Band bottom of a simple cubic array of quantum dots with space group Pm3̄m

A particle in the infinite continuum has H = −∇²/(4π²) + V. The cell is spanned by perpendicular vectors of length 1. With centres in fractional coordinates, V = −2 in balls of radius 0.12 centred at (0.2, 0.2, 0.2), (0.2, 0.2, 0.8), (0.2, 0.8, 0.2), (0.2, 0.8, 0.8), (0.8, 0.2, 0.2), (0.8, 0.2, 0.8), (0.8, 0.8, 0.2) and (0.8, 0.8, 0.8); and V = 0 elsewhere. Bound its least energy E₀.

Bounds are rounded outwards (lower ones down, upper ones up), and each term in a sum's upper bound is rounded up. Percentage widths come from the printed numbers.

The balls fill f = 8×(4π/3)×0.12³ ≈ 0.057906 of the cell. So ⟨V⟩ ≈ −0.115812, its variance is σ² ≈ 0.2182, and −2 ≤ E₀ ≤ −0.1158. Wave vectors are listed in the reciprocal basis, so exp(2πi G·r) is periodic for integers G = (h, j, l), and |G|² = h² + j² + l². The ground state is periodic, and every wave but the constant has kinetic energy t = |G|² ≥ 1. Temple's bound fails, since 1 − 2 doesn't exceed ⟨V⟩. Capping all those t at 1 lowers H to 1 + V minus the projector on the constant. So E is a lower bound if 1 + V − E is positive, with harmonic mean at least 1. At E = −1.1049 that mean is 1/(0.057906/0.1049 + 0.942094/2.1049) ≈ 1.00042.

The Fourier coefficients are V(G) = V f F S, where F = 3(sin x − x cos x)/x³ at x = 2π|G| × radius, and S is the mean of exp(−2πi G·r) over the centres. Let w sum |V(G)|² over a set of equivalent G, so that by Parseval the w total σ². Off the constant, H ≥ t − 2, so by the Schur complement any E below −1 with Σ w/(t − 2 − E) ≤ ⟨V⟩ − E is a lower bound. Try E = −1.008, with F and w calculated from unrounded values:

G | count | t | x | F | S | w | w/(t − 0.992) ≤
(1, 0, 0) | 6 | 1 | 0.75 | 0.944 | 0.309 | 0.0068523 | 0.85654
(1, 1, 0) | 12 | 2 | 1.07 | 0.891 | 0.095 | 0.00116 | 0.00116
(1, 1, 1) | 8 | 3 | 1.31 | 0.840 | 0.030 | 6.58×10⁻⁵ | 0.00004
(2, 0, 0) | 6 | 4 | 1.51 | 0.790 | −0.809 | 0.03290 | 0.01094
(2, 1, 0) | 24 | 5 | 1.69 | 0.743 | −0.25 | 0.01111 | 0.00278
(2, 1, 1) | 24 | 6 | 1.85 | 0.698 | −0.077 | 0.000936 | 0.00019
(2, 2, 0) | 12 | 8 | 2.13 | 0.613 | 0.655 | 0.02592 | 0.00370
(3, 0, 0) | 6 | 9 | 2.26 | 0.573 | −0.809 | 0.01732 | 0.00217
(2, 2, 1) | 24 | 9 | 2.26 | 0.573 | 0.202 | 0.00433 | 0.00055

The remaining 0.11761, or 54% of σ², has t ≥ 10 and adds at most 0.01306. The total, 0.89113, is under ⟨V⟩ − E ≥ 0.89218, so E₀ ≥ −1.008, which beats −1.1049.

In real space, cut out a ball of radius 0.2 around each dot, with a free (Neumann) wall, which can only lower the energy. These don't overlap, and H ≥ 0 between them. At E = −0.4762 the radial solution sin(qr)/r has q ≈ 7.7561, no node, and u′/u ≈ −2.5578 at r = 0.12. The outer solution, with decay rate 4.33585 and no slope at the wall, has the lower value −2.5580 there. Joined, they make a positive u with Hu ≥ Eu, so E₀ ≥ −0.4762, which is better than −1.008.

Now keep all waves below t = Λ, and write [g] for a function's matrix in them. Schur's bound subtracts ([V²] − [V]²)/(Λ − 2 − E) from [V]. Capping the kinetic energy at Λ replaces [V] by [1/(Λ + V − E)]⁻¹ − Λ + E, since a positive g is at least [1/g]⁻¹. Either way, E is a lower bound if t plus that matrix has no eigenvalue below E.

waves | Λ | Ritz (upper) | Schur | capped | width/(⟨V⟩ − E₀) | time
1 | 1 | −0.11 | −1.21 | −1.11 | 2786% | 4 ms
19 | 3 | −0.12 | −0.32 | −0.30 | 502% | 5 ms
57 | 6 | −0.135 | −0.192 | −0.185 | 139% | 9 ms
147 | 11 | −0.144 | −0.164 | −0.162 | 50% | 29 ms
389 | 21 | −0.1510 | −0.1557 | −0.1554 | 12% | 0.2 s
1021 | 40 | −0.1517 | −0.1536 | −0.1536 | 5.3% | 3.1 s

So −0.1536 ≤ E₀ ≤ −0.1517. The table's percentages take ⟨V⟩ − E₀ as 0.035888. From 147 waves on, the width falls about as Λ^−1.7. The Ritz state has kinetic energy 0.045, and 9.8% of its weight in the balls, which fill 5.8%.

Second-order perturbation theory has Σw/t ≈ 0.00685 + 0.00058 + 0.00002 + 0.00823 + 0.00222 + 0.00016 + 0.00324 + 0.00192 + 0.00048, plus at most 0.01177. Its energy, in [−0.1513, −0.1395], is provably too high.

At other strengths:

V scaled by | ⟨V⟩ | capped, one wave | E₀ from 389 waves
−1 | 0.1158 | 0.0391 | [0.0908, 0.0927]
0.25 | −0.0290 | −0.0525 | [−0.03100, −0.03080]
1 | −0.1158 | −1.1049 | [−0.1554, −0.1510]
4 | −0.4632 | −7.0656 | [−1.81, −1.54]